Lowest level of a polyomino of 19 squares with free, attractive and hard walls

· · · A · · ·
· · B C D · ·
· E F G H · ·
I J K L M N O
P Q R S · · ·

In the union of these 19 unit squares, a particle has the energy ∫|∇ψ|² + ∮αψ², so that ∂ψ/∂n + αψ = 0 on the boundary. Here α = ∞ (hard, ψ = 0) along the top of E; α = −0.5 along the left of A; and α = 0 (free, or Neumann) on every other wall. Bound the lowest eigenvalue λ, in the continuum, and decide its sign. Where is the coarse lower bound's slack?

Bounds are rounded outwards (lower ones down, upper ones up). Gaps come from the printed numbers.

Along a straight run of squares, the energy per unit probability is at least the lowest level of an interval with the same length and end coefficients.

direction | runs | length | α at the ends | level ≥
along x | A | 1 | −0.5, 0 | −0.5956
along x | BCD | 3 | 0, 0 | 0
along x | EFGH, PQRS | 4 | 0, 0 | 0
along x | IJKLMNO | 7 | 0, 0 | 0
along y | ACGLS | 5 | 0, 0 | 0
along y | BFKR | 4 | 0, 0 | 0
along y | DHM | 3 | 0, 0 | 0
along y | EJQ | 3 | 0, ∞ | 0.2741
along y | IP | 2 | 0, 0 | 0
along y | N, O | 1 | 0, 0 | 0

No square's two runs are cheaper than A's, so slicing gives λ ≥ −0.5956.

From above, try a piecewise bilinear ψ with these corner values:

 ·  ·  · 20 15  ·  ·  ·
 ·  ·  7 12 13 12  ·  ·
 ·  0  0  8 11 11  ·  ·
 6  5  5  7 10 11 12 12
 6  6  7  8  9 11 12 12
 6  7  7  8  9  ·  ·  ·

Summed over A to S, ∫|∇ψ|² = (210 + 444 + 82 + 16 + 150 + 210 + 60 + 4 + 4 + 16 + 28 + 28 + 16 + 6 + 0 + 4 + 4 + 6 + 6)/6 = 647/3 and ∫ψ² = (8196 + 1860 + 4396 + 4978 + 300 + 996 + 2946 + 4162 + 1192 + 1198 + 1654 + 2614 + 3790 + 4764 + 5184 + 1408 + 1642 + 2028 + 2604)/36 = 13978/9. The integral of ψ² is 784/3 where α = −0.5. So λ ≤ 765/13978 ≤ 0.05473.

Hersch's method gives each shared edge its own number p, and adds p∫ψ² over that edge to the energy on one side and −p∫ψ² on the other, which changes nothing in total. Each square then separates into intervals with these Robin coefficients at their ends (α at walls), and λ is at least the lowest square's level. The table gives each interval's two coefficients and its ground state, with rounded constants and coordinates measured within the square, and adds up the exact levels, each rounded down.

square | x ends: ground state | y ends: ground state | level ≥
A | (−0.5, 0): cosh(0.772(1−x)) | (0.69, 0): cos(0.746(1−y)) | −0.5956 + 0.5568 = −0.0388
B | (0, −0.44): cosh(0.716x) | (0.57, 0): cos(0.690(1−y)) | −0.5128 + 0.4764 = −0.0364
C | (0.44, 0.25): cos(0.803x − 0.50) | (0.29, −0.69): cosh(0.829y + 0.37) | 0.6448 − 0.6879 = −0.0431
D | (−0.25, 0): cosh(0.522(1−x)) | (0.25, 0): cos(0.480(1−y)) | −0.2723 + 0.2304 = −0.0419
E | (0, −1.24): cosh(1.40x) | (−0.26, ∞): sin(1.39(1−y)) | −1.9612 + 1.9189 = −0.0423
F | (1.24, −0.17): sin(0.791x + 0.57) | (0.04, −0.57): cosh(0.816y + 0.049) | 0.6260 − 0.6655 = −0.0395
G | (0.17, −0.06): cos(0.310x − 0.50) | (0.22, −0.29): cosh(0.370y + 0.68) | 0.0962 − 0.1370 = −0.0408
H | (0.06, 0): cos(0.243(1−x)) | (0.21, −0.25): cosh(0.306y + 0.84) | 0.0588 − 0.0938 = −0.0350
I | (0, 0): 1 | (−0.04, 0): cosh(0.201(1−y)) | −0.0406
J | (0, −0.23): cosh(0.499x) | (−0.02, 0.26): cos(0.466y + 0.043) | −0.2488 + 0.2171 = −0.0317
K | (0.23, −0.22): sinh(0.201x + 1.4) | (0.04, −0.04): exp(0.04y) | −0.0405 − 0.0016 = −0.0421
L | (0.22, −0.12): cos(0.267x − 0.69) | (0.14, −0.22): cosh(0.337y + 0.44) | 0.0712 − 0.1139 = −0.0427
M | (0.12, 0.07): cos(0.432x − 0.27) | (0, −0.21): cosh(0.475y) | 0.1864 − 0.2256 = −0.0392
N | (−0.07, 0.04): cosh(0.182(1−x) + 0.22) | (0, 0): 1 | −0.0332
O | (−0.04, 0): cosh(0.201(1−x)) | (0, 0): 1 | −0.0406
P | (0, −0.08): cosh(0.287x) | (0, 0.04): cos(0.199y) | −0.0822 + 0.0394 = −0.0428
Q | (0.08, −0.13): cosh(0.248x + 0.33) | (0, 0.02): cos(0.141y) | −0.0615 + 0.0198 = −0.0417
R | (0.13, −0.11): sin(0.0752x + 0.52) | (0, −0.04): cosh(0.201y) | 0.0056 − 0.0406 = −0.0350
S | (0.11, 0): cos(0.326(1−x)) | (0, −0.14): cosh(0.383y) | 0.1060 − 0.1468 = −0.0408

Hence λ ≥ −0.0431, set by C. Subdividing tightens this. Each row below uses the optimal p on its grid for the lower bound, and Rayleigh–Ritz with piecewise biquadratic functions for the upper one. The best trial state's kinetic energy is 0.173. Graded parts grow as 1:3:5:… from both ends.

parts per side | numbers p | functions | lower | upper | gap/kinetic energy | time
1 | 26 | 98 | −0.0393 | 0.0119 | 30% | 10 ms
2 equal | 128 | 348 | −0.0269 | 0.0045 | 18% | 20 ms
4 graded | 560 | 1304 | −0.0147 | −0.0017 | 7.5% | 70 ms
8 graded | 2336 | 5040 | −0.00911 | −0.00387 | 3.0% | 0.3 s
16 graded | 9536 | 19808 | −0.00677 | −0.00467 | 1.2% | 1.1 s

The attraction pulls λ below zero, which row 3 above is the first to prove.

With undivided squares, the best p makes all 19 levels equal, and their Lagrange multipliers act as probabilities. On the best trial state the 19 inequalities have a total slack of −0.00467 − (−0.0393) ≈ 0.035. The shares, uncertified, are:

square | multiplier | trial probability | slack
A | 29.7% | 26.4% | 11.2%
C | 11.2% | 10.5% | 9.2%
D | 9.1% | 9.2% | 4.0%
H | 6.1% | 6.4% | 0.8%
B | 6.8% | 5.7% | 35.0%
G | 5.3% | 5.4% | 1.1%
N | 3.8% | 5.0% | 0.5%
O | 3.6% | 5.0% | 0.1%
M | 4.1% | 4.9% | 0.7%
L | 3.4% | 3.8% | 0.5%
S | 2.6% | 3.2% | 0.2%
F | 3.1% | 2.6% | 22.5%
K | 2.3% | 2.5% | 0.8%
R | 2.2% | 2.5% | 0.1%
Q | 1.7% | 1.9% | 0.1%
P | 1.5% | 1.6% | <0.1%
J | 1.5% | 1.5% | 0.7%
I | 1.4% | 1.4% | 0.4%
E | 0.6% | 0.5% | 12.1%